The best order of 7 unequal ions in a linear harmonic trap

7 classical particles move on the x axis: 1 of kind A (charge q = 1, trap energy 0.5x²), 3 of kind B (charge q = 1, trap energy x²), 1 of kind C (charge q = 2, trap energy 0.5x²) and 2 of kind D (charge q = 4, trap energy x²). A pair at distance r adds qq′/r. Find the order in the ground state, and enclose its energy E₀.

Bounds, including the cost of other orders, are rounded outwards (lower ones down, upper ones up), and the closest rival's energy down and its slack up. Percentages come from the printed bounds.

Clusters first. Write each trap energy as kx²/2. The k total 12, so Lagrange's identity bounds the trap energy below by Σ_pairs kk′r²/24, and each pair can be minimized alone.
pair | number | energy | best r | minimum
AB | 3 | (1/12)r² + 1/r | 1.817 | 0.82548
AC | 1 | (1/24)r² + 2/r | 2.884 | 1.04004
AD | 2 | (1/12)r² + 4/r | 2.884 | 2.08008
BB | 3 | (1/6)r² + 1/r | 1.442 | 1.04004
BC | 3 | (1/12)r² + 2/r | 2.289 | 1.31037
BD | 6 | (1/6)r² + 4/r | 2.289 | 2.62074
CD | 2 | (1/12)r² + 8/r | 3.634 | 3.30193
DD | 1 | (1/6)r² + 16/r | 3.634 | 6.60385
So E₀ ≥ 43.66. The sum of a triple's three such pair energies has the minimum (certified as below) ABB 2.899 (×3), ABC 3.267 (×3), ABD 5.680 (×6), CAD 6.744 (×2), DAD 11.292 (×1), BBB 3.481 (×1), BBC 3.870 (×3), BBD 6.648 (×6), CBD 7.324 (×6), DBD 12.000 (×3), CDD 14.511 (×1). Each pair lies in 5 triples, and dividing the total by 5 gives E₀ ≥ 45.35. The 35 clusters of 4, divided by 10, give 47.24. The 21 clusters of 5, divided by 10, give 49.15.

In a fixed order each pair energy is convex in x′ − x, so it lies above its tangent at trial positions, a constant force qq′/r². The particles then decouple. With G the net force on one from the others, minimizing kx²/2 − Gx gives E ≥ E_trial − Σ (kx − G)²/(2k) for that whole order. Take CDBBBAD at −3.46, −1.73, −0.54, 0.05, 0.64, 1.32, 2.65. For each later particle, a row gives the distance, the pair energy and the force on that particle.
C₁ | 1.73, 4.6243, 2.673 | 2.92, 0.6849, 0.235 | 3.51, 0.5698, 0.162 | 4.1, 0.4878, 0.119 | 4.78, 0.4184, 0.088 | 6.11, 1.3093, 0.214
D₂ | 1.19, 3.3613, 2.825 | 1.78, 2.2472, 1.262 | 2.37, 1.6878, 0.712 | 3.05, 1.3115, 0.43 | 4.38, 3.653, 0.834
B₃ | 0.59, 1.6949, 2.873 | 1.18, 0.8475, 0.718 | 1.86, 0.5376, 0.289 | 3.19, 1.2539, 0.393
B₄ | 0.59, 1.6949, 2.873 | 1.27, 0.7874, 0.62 | 2.6, 1.5385, 0.592
B₅ | 0.68, 1.4706, 2.163 | 2.01, 1.99, 0.99
A₆ | 1.33, 3.0075, 2.261
particle | G | kx | slack
C₁ | −3.491 | −3.46 | 0.000481
D₂ | −3.39 | −3.46 | 0.00123
B₃ | −1.213 | −1.08 | 0.00442
B₄ | 0.212 | 0.1 | 0.00314
B₅ | 1.269 | 1.28 | 3.03×10⁻⁵
A₆ | 1.329 | 1.32 | 4.05×10⁻⁵
D₇ | 5.284 | 5.3 | 6.40×10⁻⁵
The rows' pair energies sum to 8.0945 + 12.2608 + 4.3339 + 4.0208 + 3.4606 + 3.0075, and the trap adds 17.5761. The minimum for CDBBBAD is therefore in [52.7447, 52.7543].

trial for CDBBBAD | lower | upper | gap/E₀
equal spacing 1 from −3.2, matched to the equilibrium | 14 | 58 | 83%
equilibrium rounded to 0.1 | 51.7 | 52.9 | 2.3%
equilibrium rounded to 0.01 | 52.7447 | 52.7543 | 0.018%
equilibrium rounded to 0.001 | 52.753548 | 52.753564 | 3.0×10⁻⁵%
Measured from the final upper bound, the cluster bounds leave 17%, 14%, 10% and 6.8%.

The closest rival, CDABBBD, taken at −3.56, −1.85, −0.71, −0.1, 0.48, 1.1, 2.51, has the unbalanced forces −0.021, 0.014, −0.051, 0.106, 0.006, −0.059, −0.006, so it can't go below its energy less its slack, 53.283 − 0.006 = 53.277. Certifying all 210 orders (up to reflection) at their equilibria, in interval arithmetic, took 0.3 s. The table has the lowest 14 and the highest two.
rank | order | spacings | E, at least
1 | CDBBBAD | 1.74, 1.18, 0.60, 0.59, 0.68, 1.33 | 52.753561
2 | CDABBBD | 1.71, 1.14, 0.62, 0.58, 0.62, 1.41 | 53.283
3 | CDBBABD | 1.73, 1.18, 0.59, 0.59, 0.59, 1.39 | 53.345
4 | CDBABBD | 1.73, 1.17, 0.58, 0.57, 0.61, 1.40 | 53.503
5 | DABBBCD | 1.32, 0.68, 0.58, 0.58, 0.86, 1.51 | 53.544
6 | CADBBBD | 1.19, 1.13, 1.07, 0.59, 0.62, 1.42 | 54.10
7 | DBBBACD | 1.40, 0.61, 0.57, 0.59, 0.83, 1.48 | 54.11
8 | DBABBCD | 1.38, 0.59, 0.58, 0.58, 0.86, 1.50 | 54.14
9 | DBBABCD | 1.40, 0.60, 0.56, 0.57, 0.86, 1.50 | 54.31
10 | ADBBBDC | 1.26, 1.20, 0.60, 0.60, 1.19, 1.74 | 54.32
11 | CABBBDD | 1.21, 0.75, 0.60, 0.58, 1.06, 1.87 | 54.55
12 | DACBBBD | 1.29, 0.81, 0.77, 0.57, 0.61, 1.41 | 54.56
13 | DABBCBD | 1.31, 0.67, 0.58, 0.74, 0.74, 1.39 | 54.84
14 | ADBBBCD | 1.25, 1.19, 0.60, 0.59, 0.87, 1.51 | 55.10
209 | BACDDBB | 0.54, 0.69, 1.18, 1.48, 0.87, 0.63 | 70.24
210 | BADDCBB | 0.56, 0.94, 1.49, 1.15, 0.64, 0.60 | 70.40
The first equilibrium's energy is at most 52.753562. So 52.753561 ≤ E₀ ≤ 52.753562, and the ground state is CDBBBAD. Any inequivalent order costs at least 0.52 more, about 0.99% of E₀.